Ising model on the fcc lattice of corners and face centres, with J₁, J₁′, J₂, J₂′ and h

The infinite fcc lattice of corners and face centres consists of the integer points (x, y, z) with no odd coordinate (type A) or two (type B), with metric R² = x² + y² + z². Each site has a spin σ = ±1, and H = Σ J σᵢσⱼ − Σ h σᵢ, counting each pair once, with couplings labelled by symmetry class.

class | R² | example | pairs per site
1 | 2 | (0,0,0) to (1,1,0), A–B | 3
1′ | 2 | (1,1,0) to (1,0,1), B–B | 3
2 | 4 | (−1,1,0) to (1,1,0), B–B, ends share 2 class-1 neighbours | 3/2
2′ | 4 | (0,0,0) to (2,0,0), A–A | 3/4

Bound the ground-state energy per site, E₀, for (J₁, J₁′, J₂, J₂′, h) = (−6, 5, 3, −2, 17), (8, 6, 3, −4, 5), (4, 4, 4, 4, 39) and (5, 4, 1, 3, 14).

With spatial averages M = ⟨σ⟩ and C = ⟨σᵢσⱼ⟩, the energy per site is E = 3J₁C₁ + 3J₁′C₁′ + (3/2)J₂C₂ + (3/4)J₂′C₂′ − (1/4)hM_A − (3/4)hM_B. An inequality that holds in every state of a small cluster can be averaged over all the cluster's symmetry images. That makes it a linear constraint on these moments in any configuration, periodic or not. Below, a, b, c, … are the values on a cluster's sites, in order, and brackets give the classes of their pairs. Each step adds a constraint that the last optimum violates, and minimizes E again. The steps were picked from a wider search, with the final certificate known.

For (−6, 5, 3, −2, 17), E = −(17/4)M_A − (51/4)M_B − 18C₁ + 15C₁′ + (9/2)C₂ − (3/2)C₂′. Term by term, E ≥ −56 at the moments (M_A, M_B, C₁, C₁′, C₂, C₂′) = (1, 1, 1, −1, −1, 1).
On the pair a (1,1,0), b (1,0,1) [types BB; in class 1′], L₁ = ⟨(1−a)(1−b)⟩ = 1 − 2M_B + C₁′ ≥ 0. It was −2 at the last optimum; now linear programming gives E ≥ −173/4 at (1, 0, 1, −1, −1, 1).
On (0,0,0), (1,1,0) [types AB; in class 1], L₂ = ⟨(1−a)(1+b)⟩ = 1 − M_A + M_B − C₁ ≥ 0. It was −1; now E ≥ −39 at (0, 0, 1, −1, −1, 1).
On the equilateral triangle a (0,0,0), b (1,1,0), c (1,0,1) [types ABB; ab, ac in class 1; bc in 1′], ⟨(b+c−a)²⟩ = 3 − 4C₁ + 2C₁′ ≥ 1, as the sum is odd, so L₃ = 1 − 2C₁ + C₁′ ≥ 0. It was −2; now E ≥ −26 at (1, 1, 1, 1, −1, 1).
On (−1,1,0), (1,1,0) [types BB; in class 2], L₄ = ⟨(1−a)(1−b)⟩ = 1 − 2M_B + C₂ ≥ 0. It was −2; now E ≥ −101/4 at (1, 0, 0, −1, −1, 1).
On (1,−1,0), (1,1,0), (1,0,1) [types BBB; ac, bc in 1′; ab in 2], (a+b+c)² ≥ 1 gives L₅ = 1 + 2C₁′ + C₂ ≥ 0. It was −2; now E ≥ −45/2 at (1, 1/3, 1/3, −1/3, −1/3, 1).
On the square a (1,0,−1), b (1,−1,0), c (1,1,0), d (1,0,1) [types BBBB; ab, ac, bd, cd in 1′; ad, bc in 2], ⟨(a+b+c+d−1)²⟩ = 5 − 8M_B + 8C₁′ + 4C₂ ≥ 1, so L₆ = 1 − 2M_B + 2C₁′ + C₂ ≥ 0. It was −2/3; now E ≥ −169/8 at (1, 1/2, 1/2, 0, 0, 1).
The certificate is E + 169/8 = (15/8)L₁ + 9L₃ + (39/16)L₄ + (33/16)L₆ + (17/4)(1 − M_A) + (3/2)(1 − C₂′), in which no term is negative. From above, a search of periodic cells suggests σ = −1 only at (3,3,0), (0,1,1), (2,1,1), (3,3,2), (1,0,3), (1,2,3), with periods (4,0,0), (0,4,0), (0,0,4) (32-site cell). Per cell 24 of 96, 48 of 96, 24 of 48 and 0 of 24 pairs are antiparallel, which matches the optimum, so E₀ = −169/8.
Relative to the ordering energy (a uniformly random configuration’s energy minus this one’s), 169/8, the gap went 165%, 105%, 85%, 23%, 20%, 6.5%, 0, and dropping one constraint reopens it to 8.9% (L₁), 42% (L₃), 23% (L₄) or 6.5% (L₆). For general couplings the multipliers are (3h − 12J₂)/8 on L₁, −3J₁/2 on L₃, (12J₂ + 3h − 12J₁ − 24J₁′)/16 on L₄, (12J₁ + 24J₁′ + 12J₂ − 3h)/16 on L₆, h/4 on (1 − M_A) and −3J₂′/4 on (1 − C₂′). Varying J₁′ alone, the proof holds for 29/8 ≤ J₁′ ≤ 53/8. Below 29/8 the structure is beaten by σ = +1 everywhere, with moments (1, 1, 1, 1, 1, 1). Above 53/8 it is beaten by σ = −1 only where 2x + z ≡ 1 mod 4 (8-site cell), with moments (1, 1/3, 1/3, −1/3, 1/3, 1).

For (8, 6, 3, −4, 5), E = −(5/4)M_A − (15/4)M_B + 24C₁ + 18C₁′ + (9/2)C₂ − 3C₂′. With L₁ to L₆, E ≥ −167/4 at (1, 0, −1, −1, 1, 1).
On the sites of L₂, L₇ = ⟨(1−a)(1−b)⟩ = 1 − M_A − M_B + C₁ ≥ 0. It was −1; now E ≥ −81/2 at (0, 0, −1, −1, 1, 1).
On the sites of L₃, (a+b+c)² ≥ 1 gives L₈ = 1 + 2C₁ + C₁′ ≥ 0. It was −2; now E ≥ −161/8 at (1/2, 0, −1/2, 0, −1, 1).
On (0,0,0), (−1,1,0), (1,1,0) [types ABB; ab, ac in 1; bc in 2], (a+b+c)² ≥ 1 gives L₉ = 1 + 2C₁ + C₂ ≥ 0. It was −1; now E ≥ −58/3 at (2/3, 0, −1/3, −1/3, −1/3, 1).
On the regular tetrahedron a (0,0,0), b (1,1,0), c (1,0,1), d (0,1,1) [types ABBB; ab, ac, ad in 1; bc, bd, cd in 1′], ⟨(a+b+c+d−1)²⟩ = 5 − 2M_A − 6M_B + 6C₁ + 6C₁′ ≥ 1, so L₁₀ = 2 − M_A − 3M_B + 3C₁ + 3C₁′ ≥ 0. It was −2/3; now E ≥ −37/2 at (1, −1/3, −1/3, −1/3, −1/3, 1).
On a (1,0,−1), b (1,−1,0), c (0,0,0), d (1,1,0), e (1,0,1) [types BBABB; ac, bc, cd, ce in 1; ab, ad, be, de in 1′; ae, bd in 2], ⟨(a+b+c+d+e)²⟩ = 5 + 8C₁ + 8C₁′ + 4C₂ ≥ 1, so L₁₁ = 1 + 2C₁ + 2C₁′ + C₂ ≥ 0. It was −2/3; now E ≥ −125/8 at (1/2, 0, −1/2, 0, 0, 1).
The certificate is E + 125/8 = (45/8)L₈ + (3/16)L₉ + (5/4)L₁₀ + (69/16)L₁₁ + 3(1 − C₂′). Take σ = −1 only at (0,0,0), (2,0,0), (0,2,0), (2,2,0), (3,3,0), (0,1,1), (2,1,1), (0,0,2), (2,0,2), (0,2,2), (2,2,2), (3,3,2), (1,0,3), (1,2,3), with periods (4,0,0), (0,4,0), (0,0,4) (32-site cell). Per cell 72 of 96, 48 of 96, 24 of 48 and 0 of 24 pairs are antiparallel, and the moments are (−1, 1/2, −1/2, 0, 0, 1), so E₀ = −125/8.
Relative to the ordering energy, 125/8, the gap went 167%, 159%, 29%, 24%, 18%, 0, and dropping one constraint reopens it to 36% (L₈), 0.80% (L₉), 14% (L₁₀) or 18% (L₁₁). The simpler choice of σ = −1 only at (1,1,0), (0,1,1), (1,1,2), (1,0,3), with periods (2,0,0), (0,2,0), (0,0,4) (8-site cell) has moments (1, −1/3, −1/3, −1/3, 1/3, 1), so the certificate's nonzero term is L₉ = 2/3, and it lies (3/16)·(2/3) = 1/8 above the lower bound.

For (4, 4, 4, 4, 39), E = −(39/4)M_A − (117/4)M_B + 12C₁ + 12C₁′ + 6C₂ + 3C₂′. With L₁ to L₁₁, E ≥ −45/2 at (1/2, 1/2, 0, 0, 0, −1).
On (0,0,0), (2,0,0) [types AA; in class 2′], L₁₂ = ⟨(1−a)(1−b)⟩ = 1 − 2M_A + C₂′ ≥ 0. It was −1; now E ≥ −41/2 at (0, 2/3, −1/3, 1/3, 1/3, −1).
On (0,0,0), (2,0,0), (1,1,0) [types AAB; ac, bc in 1; ab in 2′], (a+b+c)² ≥ 1 gives L₁₃ = 1 + 2C₁ + C₂′ ≥ 0. It was −2/3; now E ≥ −201/10 at (1/5, 3/5, −1/5, 1/5, 1/5, −3/5).
On a (1,−1,0), b (0,0,0), c (2,0,0), d (1,1,0), e (1,0,1) [types BAABB; ab, ac, bd, be, cd, ce in 1; ae, de in 1′; ad in 2; bc in 2′], ⟨(a+b+c+d+e−2)²⟩ = 9 − 8M_A − 12M_B + 12C₁ + 4C₁′ + 2C₂ + 2C₂′ ≥ 1, so L₁₄ = 4 − 4M_A − 6M_B + 6C₁ + 2C₁′ + C₂ + C₂′ ≥ 0. It was −8/5; now E ≥ −141/8 at (0, 1/2, 0, 0, 0, −1).
The certificate is E + 141/8 = (75/16)L₁ + (75/32)L₄ + (27/16)L₆ + (15/16)L₁₂ + (3/32)L₁₃ + (63/32)L₁₄. Take σ = −1 only at (0,0,0), (2,2,0), (1,3,0), (0,1,1), (2,1,1), (2,0,2), (0,2,2), (1,3,2), (3,0,3), (3,2,3), with periods (4,0,0), (0,4,0), (0,0,4) (32-site cell). Per cell 48 of 96, 48 of 96, 24 of 48 and 24 of 24 pairs are antiparallel, which matches the optimum, so E₀ = −141/8.
Relative to the ordering energy, 141/8, the gap went 28%, 16%, 14%, 0, and dropping one constraint reopens it to 26% (L₁), 26% (L₄), 6.4% (L₆), 7.4% (L₁₂) or 14% (L₁₄). Dropping just L₁₃ costs nothing. As C₂ = −L₁ + (1/2)L₄ + (1/2)L₆, any configuration within ε of E₀ has −(16/75)ε ≤ C₂ ≤ (8/27)ε.

For (5, 4, 1, 3, 14), E = −(7/2)M_A − (21/2)M_B + 15C₁ + 12C₁′ + (3/2)C₂ + (9/4)C₂′. With L₁ to L₁₄, E ≥ −59/6 at (1/6, 1/6, −1/6, −5/18, −1/9, −2/3).
On the regular octahedron a (1,0,−1), b (1,−1,0), c (0,0,0), d (2,0,0), e (1,1,0), f (1,0,1) [types BBAABB; ac, ad, bc, bd, ce, cf, de, df in 1; ab, ae, bf, ef in 1′; af, be in 2; cd in 2′], ⟨(a+b+c+d+e+f−1)²⟩ = 7 − 4M_A − 8M_B + 16C₁ + 8C₁′ + 4C₂ + 2C₂′ ≥ 1, so L₁₅ = 3 − 2M_A − 4M_B + 8C₁ + 4C₁′ + 2C₂ + C₂′ ≥ 0. It was −4/3; now E ≥ −39/4 at (0, 0, 0, −2/3, 1/3, −1).
On (1,1,0), (1,0,1), (0,1,1) [types BBB; all pairs in class 1′], (a+b+c)² ≥ 1 gives L₁₆ = 1 + 3C₁′ ≥ 0. It was −1; now E ≥ −37/4 at (0, 1/3, 0, −1/3, 1/3, −1).
The certificate is E + 37/4 = (3/4)L₁ + 2L₁₀ + (3/2)L₁₃ + (3/4)L₁₅ + (3/4)L₁₆. Take σ = −1 only at (0,0,0), (1,3,0), (0,1,1), (0,2,2), (1,3,2), (0,1,3), with periods (2,0,2), (2,0,−2), (0,4,0) (16-site cell). Per cell 24 of 48, 32 of 48, 8 of 24 and 12 of 12 pairs are antiparallel, which matches the optimum, so E₀ = −37/4.
Relative to the ordering energy, 37/4, the gap went 6.3%, 5.4%, 0, and dropping one constraint reopens it to 14% (L₁₀), 11% (L₁₃), 6.3% (L₁₅) or 5.4% (L₁₆). Dropping just L₁ costs nothing. For general couplings the multipliers are (24J₂ + 18J₂′ + 9h − 36J₁)/32 on L₁, (12J₁ − 24J₂ − 6J₂′ + h)/16 on L₁₀, (6J₂′ + 3h − 12J₁)/32 on L₁₂, (12J₁ − 24J₂ + 18J₂′ − 3h)/32 on L₁₃, 3J₂/4 on L₁₅ and (32J₁′ + 8J₂ + 6J₂′ − 12J₁ − 5h)/32 on L₁₆. Varying h alone, the proof holds for 14 ≤ h ≤ 94/5.

The searches whose results were kept took 1 s.